Bounds on the magnetization of the extended Hubbard model on a chain with four-rings and four sites per cell at n = 3/4

Spin-½ electrons move on an infinite one-dimensional lattice with sites A, B, C and D in each cell. Each cell's bonds, with the far end's cell offset in brackets, are of five types:
  α: A–B
  β: A–D
  γ: C–D
  δ: A–A(1)
  ζ: B–D(1)
Coordination numbers are 4 for A, 2 for B, 1 for C, and 3 for D.

  H = Σ_bonds [−t T_ij + V n_i n_j] + Σ_sites U d_i,

with T_ij = Σ_σ (c†_iσ c_jσ + h.c.), n_i = n_i↑ + n_i↓ and d_i = n_i↑ n_i↓. Here t = 1, V = 1 and U = 5. There are n = 3/4 electrons per site, or 3 per cell. Let m be twice the total Sᶻ per site, and e(m) the lowest energy per site at that m. How large can m be in a ground state, with and without a field term −b m?

Bounds are rounded outwards (lower ones down, upper ones up), and the lines' intercepts down. Percentages come from the printed numbers, and the percentage of saturation is rounded up.

Lower bounds come from Anderson's argument. In a symmetry-averaged state equivalent terms have equal means, so one cell of H − μ Σ n_i − 2bSᶻ has the same mean as any cluster operator h with the same total coefficient for each type of term. That mean is at least the lowest level of h over all particle numbers, or the sum of these if several clusters share h. The coefficients are optimized on the sites A0 B0 A1 D1 (I) and B0 A1 C1 D1 (II), and then on A0 B0 A1 B1 C1 D1 A2, there with T_ij and S_i·S_j allowed on further pairs (S_i the spin at i), in 3 s a point. Sites are named by position, so B1 is site B of cell 1. Upper bounds are from matrix-product states of bond dimension up to 56. The gap between the two is given relative to the energy 0.985 that the lowest trial state gains over uncorrelated sites, filled at random so as to minimize just the on-site terms. These have energy 0.703.

At m = 1/12, with sites numbered from 1 as listed, the coefficients on four sites, at μ = 2.51 and b = 0.02, round to
  h on I = −T_12 − 0.57 T_34 − T_13 − 0.66 T_24 + 2.84 d_1 + 2.09 d_3 + 4.66 d_2 + 1.56 d_4 + n_1 n_2 + 0.77 n_3 n_4 + n_1 n_3 + 0.59 n_2 n_4 − 1.22 n_1 − 1.13 n_3 − 2.19 n_2 − 1.19 n_4 − 0.09 Sᶻ_1 + 0.05 Sᶻ_3 − 0.03 Sᶻ_2 + 0.02 Sᶻ_4.
  h on II = −0.43 T_24 − T_34 − 0.34 T_14 + 0.07 d_2 + 0.34 d_1 + 5 d_3 + 3.44 d_4 + 0.23 n_2 n_4 + n_3 n_4 + 0.41 n_1 n_4 − 0.16 n_2 − 0.32 n_1 − 2.51 n_3 − 1.32 n_4 − 0.01 Sᶻ_1 − 0.04 Sᶻ_3 − 0.06 Sᶻ_4.
With 0, 1, 2, … electrons the lowest levels are about 0.00, −3.24, −5.344, −5.344, −4.64, −2.74, 0.62, 6.15, 13.13 on I; 0.00, −3.13, −4.135, −4.139, −4.135, −3.99, −3.29, 0.68, 6.79 on II. The proved minima give e ≥ [−5.3445 − 4.1386 + 2.51 × 3 + 0.02 × 1/3]/4 ≥ −0.487. A separate certificate, not shown, has less rounded coefficients, and its own minima over all particle numbers give −0.486.

At m = 7/12, the coefficients on four sites, at μ = 1.92 and b = 0.95, round to
  h on I = −T_12 − 0.95 T_34 − T_13 − 0.95 T_24 + 1.65 d_1 + 3.38 d_3 + 4.62 d_2 + 2.17 d_4 + n_1 n_2 + 0.97 n_3 n_4 + n_1 n_3 + 0.6 n_2 n_4 − 1.16 n_1 − 0.78 n_3 − 1.55 n_2 − 0.36 n_4 − 1.15 Sᶻ_1 − 0.73 Sᶻ_3 − 1.87 Sᶻ_2 − 1.28 Sᶻ_4.
  h on II = −0.05 T_24 − T_34 − 0.05 T_14 − 0.03 d_2 + 0.38 d_1 + 5 d_3 + 2.83 d_4 + 0.03 n_2 n_4 + n_3 n_4 + 0.4 n_1 n_4 + 0.02 n_2 − 0.37 n_1 − 1.92 n_3 − 1.56 n_4 − 0.02 Sᶻ_2 − 0.03 Sᶻ_1 − 1.9 Sᶻ_3 − 0.62 Sᶻ_4.
The levels are about 0.00, −3.72, −5.106, −5.106, −4.31, −1.28, 3.24, 10.06, 18.40 on I; 0.00, −3.49, −3.813, −3.809, −3.807, −3.73, −3.25, −0.27, 6.24 on II. The proved minima give e ≥ [−5.1065 − 3.8133 + 1.92 × 3 + 0.95 × 7/3]/4 ≥ −0.236. A separate certificate with less rounded coefficients gives −0.234.

The table's other lower bounds, including all those on 7 sites, come from separate certificates that are not shown. Unless stated otherwise, what follows uses the better lower bound in each row. Full polarization is m = 3/4. Each certificate holds at every m, as a line of slope b below e(m).
m | lower bound, 4 sites | lower bound, 7 sites | upper bound | gap | the better bound's line
0 | −0.486 | −0.330 | −0.281 | 5.0% | −0.33
1/12 | −0.486 | −0.330 | −0.281 | 5.0% | −0.33
1/4 | −0.474 | −0.328 | −0.282 | 4.7% | −0.346 + 0.072m
5/12 | −0.388 | −0.287 | −0.194 | 9.4% | −0.498 + 0.506m
1/2 | −0.312 | −0.233 | −0.152 | 8.2% | −0.615 + 0.763m
7/12 | −0.234 | −0.161 | −0.102 | 6.0% | −0.714 + 0.948m
3/4 | −0.069 | 0.007 | 0.015 | 0.81% | –
At full polarization any large enough b will do, so no line is listed.

Without a field, no line may lie above a trial energy at the ground state's m. Here the state with m = 1/4 reaches −0.282, so m ≤ (−0.282 + 0.498)/0.506 ≤ 0.43. That is 58% of saturation at most. By convexity and spin reversal e(0) is the minimum, so full polarization costs at least 0.007 + 0.282 = 0.289 and at most 0.015 + 0.330 = 0.345 per site. To beat the state with m = 7/12, saturation needs b ≥ (0.007 + 0.102)/(1/6) ≥ 0.654.

In a field, m minimizes e − bm. A line a + sm and a trial value Φ of e − bm then require a + (s − b)m ≤ Φ.
  At b = 0.2 the state with m = 1/4 reaches −0.332, so m ≥ (−0.332 + 0.330)/(0 − 0.2) ≥ 0.01 and m ≤ (−0.332 + 0.615)/(0.763 − 0.2) ≤ 0.51.
  At b = 0.4 the state with m = 1/4 reaches −0.382, so m ≥ (−0.382 + 0.330)/(0 − 0.4) ≥ 0.13 and m ≤ (−0.382 + 0.714)/(0.948 − 0.4) ≤ 0.61.
  At b = 0.6 the state with m = 1/2 reaches −0.452, so m ≥ (−0.452 + 0.330)/(0 − 0.6) ≥ 0.20.
  At b = 0.8 the state with m = 3/4 reaches −0.585, so m ≥ (−0.585 + 0.346)/(0.072 − 0.8) ≥ 0.32.

Convexity also brackets the field that holds a given m between chords (lower limits under 0.01 are left out):
  m = 1/12: b ≤ (−0.282 + 0.330)/(1/6) ≤ 0.29
  m = 1/4: b ≤ (−0.102 + 0.328)/(1/3) ≤ 0.68
  m = 5/12: b ≤ (0.015 + 0.287)/(1/3) ≤ 0.91
  m = 1/2: b ≥ (−0.233 + 0.282)/0.25 ≥ 0.19 and b ≤ (0.015 + 0.233)/0.25 ≤ 1.00
  m = 7/12: b ≥ (−0.161 + 0.282)/(1/3) ≥ 0.36 and b ≤ (0.015 + 0.161)/(1/6) ≤ 1.06